Random springs in a harmonic chain of linked squares: the zero-point energy

Atoms of mass 1 on the infinite chain of linked squares (rings ABAB, each joined to the next by a link between A sites) have one displacement x each. An A site (1/2 of all) has 2 ring bonds and 1 link bond, and a B site has 2 ring bonds. A bond costs ½K(x_i − x_j)², with K = 2 (ring) and 1 (link), and each site has a tether 2x². Independently, with probability 1/5, each ring bond has its stiffness multiplied by 4.
Bound the quantum ground-state energy per atom, e, with ħ = 1.

Bounds and ranges, including those in percent, are rounded outwards (lower ends down, upper ends up). Gaps and other percentages come from the printed bounds.

Let ξ = 1 or 4 be the factor on a ring bond's stiffness, so that ξ_k = ⟨ξᵏ⟩ = 1.6, 4, 13.6, 52. With D the force-constant matrix in mass-weighted coordinates, e = ½ tr √D per atom. This is 1.433924 to 1.433925 if every ξ = 1, and 2.151398 to 2.151399 if every ξ = 4. It is jointly concave in the ξ's and, as a trace norm, jointly convex in their square roots. By Jensen's inequality, the uniform crystal with ξ = 1.6 gives e ≤ 1.6089, and that with ξ = 1.44 = ⟨√ξ⟩² gives e ≥ 1.5645. Raising one ξ lowers D^(−1/2), and with it the slope of e in any other, so e is also concave in the probability. Two pure domains thus give e ≥ 4/5 × 1.433924 + 1/5 × 2.151398 ≥ 1.5774.

At most μ₀ = 1 mode per atom can have ω > 0. The moments μ_k = tr Dᵏ per atom are sums over closed walks on the springs. Staying on one has the weight K(1/m_i + 1/m_j), and stepping to another at the same atom ±K/m (a tether is a spring with one end fixed). Using one ring bond j times brings a factor ξ_j:
μ₁ = 9/2 + 4ξ₁ = 10.9
μ₂ = 21 + 36ξ₁ + 16ξ₂ + 8ξ₁² = 163.08
μ₃ = 102 + 252ξ₁ + 216ξ₂ + 108ξ₁² + 64ξ₃ + 96ξ₁ξ₂ = 3130.48
μ₄ = 516 + 1632ξ₁ + 1992ξ₂ + 1016ξ₁² + 1152ξ₃ + 1728ξ₁ξ₂ + 256ξ₄ + 512ξ₁ξ₃ + 288ξ₂² + 64ξ₁²ξ₂ + 32ξ₁⁴ = 70348.7552

Now 2e sums ω over the modes, and μ_k sums ω²ᵏ. By Hölder's inequality, e ≤ ½√(μ₀μ₁) ≤ 1.6508 and e ≥ ½√(μ₁³/μ₂) ≥ 1.4089. Polynomials that are nonnegative for ω ≥ 0 and have no odd power beyond ω, summed over the modes, do better:
(ω − 3)²(ω − 5)²(ω² + 16ω + 79) = ω⁶ − 83ω⁴ + 3811ω² − 15360ω + 17775 ≥ 0, so 30720e ≤ 17775μ₀ + 3811μ₁ − 83μ₂ + μ₃, or e ≤ 1.5922.
ω(ω − 3)²(ω − 5)²(79ω³ + 1264ω² + 7201ω + 15360) = 79ω⁸ − 5597ω⁶ + 145549ω⁴ − 2066175ω² + 3456000ω ≥ 0, so 6912000e ≥ 2066175μ₁ − 145549μ₂ + 5597μ₃ − 79μ₄, or e ≥ 1.5551.

Such polynomials with n double roots need the moments up to μ_2n, and the best roots are Gauss nodes. The moments are exact, from an expansion in the fluctuations of ξ with the listed number of terms.
n | μ_2n/μ_(2n−1) | terms | e ≥ | e ≤ | gap/upper bound | seconds from n − 1 to n
2 | 22.5 | 59 | 1.5552 | 1.5905 | 2.2% | 0.002
3 | 26.0 | 177 | 1.5752 | 1.5856 | 0.66% | 0.002
4 | 27.8 | 479 | 1.58275 | 1.58453 | 0.11% | 0.002
5 | 29.0 | 1249 | 1.58397 | 1.58444 | 0.030% | 0.004
6 | 30.1 | 3129 | 1.584359 | 1.584416 | 0.0036% | 0.009
8 | 31.5 | 17256 | 1.584408 | 1.584413 | 0.00032% | 0.08
In all, 1.584408 ≤ e ≤ 1.584413.

The random mixture lies 0.443% to 0.444% above two pure domains. At other probabilities, with n = 13:
probability | μ₁ | μ₂ | e ≥ | e ≤ | excess over domains
0.1 | 9.7 | 121.32 | 1.509541 | 1.509542 | 0.256% to 0.258%
0.25 | 11.5 | 184.5 | 1.621556 | 1.621557 | 0.512% to 0.513%
0.5 | 14.5 | 297 | 1.804160 | 1.804161 | 0.641% to 0.642%
0.75 | 17.5 | 418.5 | 1.981046 | 1.981047 | 0.457% to 0.458%
0.9 | 19.3 | 495.72 | 2.084098 | 2.084099 | 0.213% to 0.214%